Closed-form bounds for an acyclic C₁₄H₁₆ non-Kekulé diradical in the Hubbard model

The molecule is C₁₄H₁₆, with the SMILES [CH2]C=CC(=C)C=C(C=C)C(C=C)=C[CH2]. Its 14 carbons, numbered in that order, have one π orbital each, and the 13 bonds are 1–2–3–4–5, 6–7–8–9, 10–11–12, 13–14, 4–6, 7–10 and 10–13. The Hamiltonian is H = −t Σ hᵢⱼ + U Σ nᵢ↑nᵢ↓, where hᵢⱼ = Σσ (c†ᵢσ cⱼσ + h.c.) hops along a bond. Here t = 1 and U = 1, so energies are in units of t.

We bracket E₀, the lowest energy of this finite lattice model with 14 π electrons, from the bond graph and its spectrum. Working figures are rounded, while bounds come from interval arithmetic.

Bounds are rounded outwards (lower ones down, upper ones up), and working figures to the nearest. Gaps and percentages come from the printed bounds, and a percentage after “at least” is rounded down.

The graph is bipartite, with the eight atoms 1, 3, 5, 6, 8, 10, 12 and 14 on one sublattice and six on the other, so by Lieb's theorem the ground state has spin 1. Its adjacency matrix A has two zero eigenvalues, and the others are ±x, where y = x² solves y⁶ − 13y⁵ + 63y⁴ − 144y³ + 162y² − 83y + 14 = 0. So x = 2.219, 1.859, 1.414, 1.142, 1 and 0.562. Dropping the repulsion gives E₀ ≥ −2Σx ≥ −16.392.

Langer and Mattis's bound splits H − 3.5 by spin, into two copies of Tσ + 0.25Σsᵢ(nᵢσ − ½), where Tσ is one spin's hopping and sᵢ = 2nᵢ,−σ − 1 = ±1 is conserved. With s the diagonal matrix of those signs, each is at least −½tr√(A² + 0.0625 − 0.25(As + sA)). Changing sign on one sublattice reverses only the last term, so by concavity it can be dropped:
E₀ ≥ 3.5 − tr√(A² + 0.0625) ≈ 3.5 − 2(2.233 + 1.876 + 1.436 + 1.169 + 1.031 + 0.615) − 2×0.25 = −13.720, and the certified bound is E₀ ≥ −13.720.

Counting closed walks avoids the eigenvalues. From tr A² = 26, Jensen's inequality gives E₀ ≥ 3.5 − 14√(13/7 + 0.0625) ≥ −15.898. The graph has 13 bonds, 15 two-bond paths, 17 three-bond paths and three three-armed stars, so tr A⁴ = 2×13 + 4×15 = 86 and tr A⁶ = 2×13 + 12×15 + 6×17 + 12×3 = 344. The Gauss rule with these moments of y = x² has nodes at the roots of 44y² − 215y + 129, 0.7004 and 4.1860, with weights 9.3539 and 4.6461. It can only overestimate √(y + 0.0625), whose fourth derivative is negative, so E₀ ≥ −14.247, which recovers 76% of the 2.178 that Jensen lost.

For upper bounds, let the two spins fill the negative levels of −A with opposite staggered potentials ±Δ. At Δ = 0.1, with ω = √(x² + Δ²), each eigenvalue ±x contributes −x²/ω to the hopping energy and Δ/ω to the total staggered moment.

x | eigenvalues | ω | x²/ω | Δ/ω
2.219 | 2 | 2.221 | 2.217 | 0.045
1.859 | 2 | 1.862 | 1.856 | 0.054
1.414 | 2 | 1.418 | 1.410 | 0.071
1.142 | 2 | 1.146 | 1.138 | 0.087
1.000 | 2 | 1.005 | 0.995 | 0.100
0.562 | 2 | 0.571 | 0.553 | 0.175
0.000 | 2 | 0.100 | 0.000 | 1.000

The hopping energy is −16.338, and the moment per atom is m = 0.2189. Each atom's double occupancy is (1 − mᵢ²)/4, and uneven moments only lower the total, so this spin-density wave's repulsion is at most 3.5(1 − m²) ≈ 3.332, and E₀ ≤ −13.006. A self-consistent unrestricted determinant reaches −13.082, with |n↑ − n↓| = 0.54 (5), 0.43 (1), 0.40 (3), 0.28 (6, 12, 14), 0.24 (10), 0.10 (2), 0.09 (4), 0.08 (7), 0.07 (9, 11, 13) and 0.03 (8) on the atoms in brackets.

A product of singlets puts the two-electron ground state on 2–3, 4–6, 7–10, 8–9, 11–12 and 13–14 (0.5 − √4.25 = −1.5616 each), and leaves one electron on each of atoms 1 and 5. The other seven bonds average to zero, so E₀ ≤ −9.369.

With the unrestricted determinant, −13.720 ≤ E₀ ≤ −13.082, a gap of 4.9% of that state's binding energy from separate atoms. A matrix-product state of bond dimension 200 reaches −13.336, so at least 39% of that gap is on the upper side. The ground state is also a trial state at any other U′, with energy E₀ + (U′ − 1)D, where D = Σ⟨nᵢ↑nᵢ↓⟩. Langer and Mattis's bound is −16.392 at U′ = 0 and −10.769 at U′ = 2.5, so (−10.769 + 13.336)/1.5 ≤ D ≤ (−13.336 + 16.392)/1. The mean double occupancy D/14 therefore lies between 0.122 and 0.219.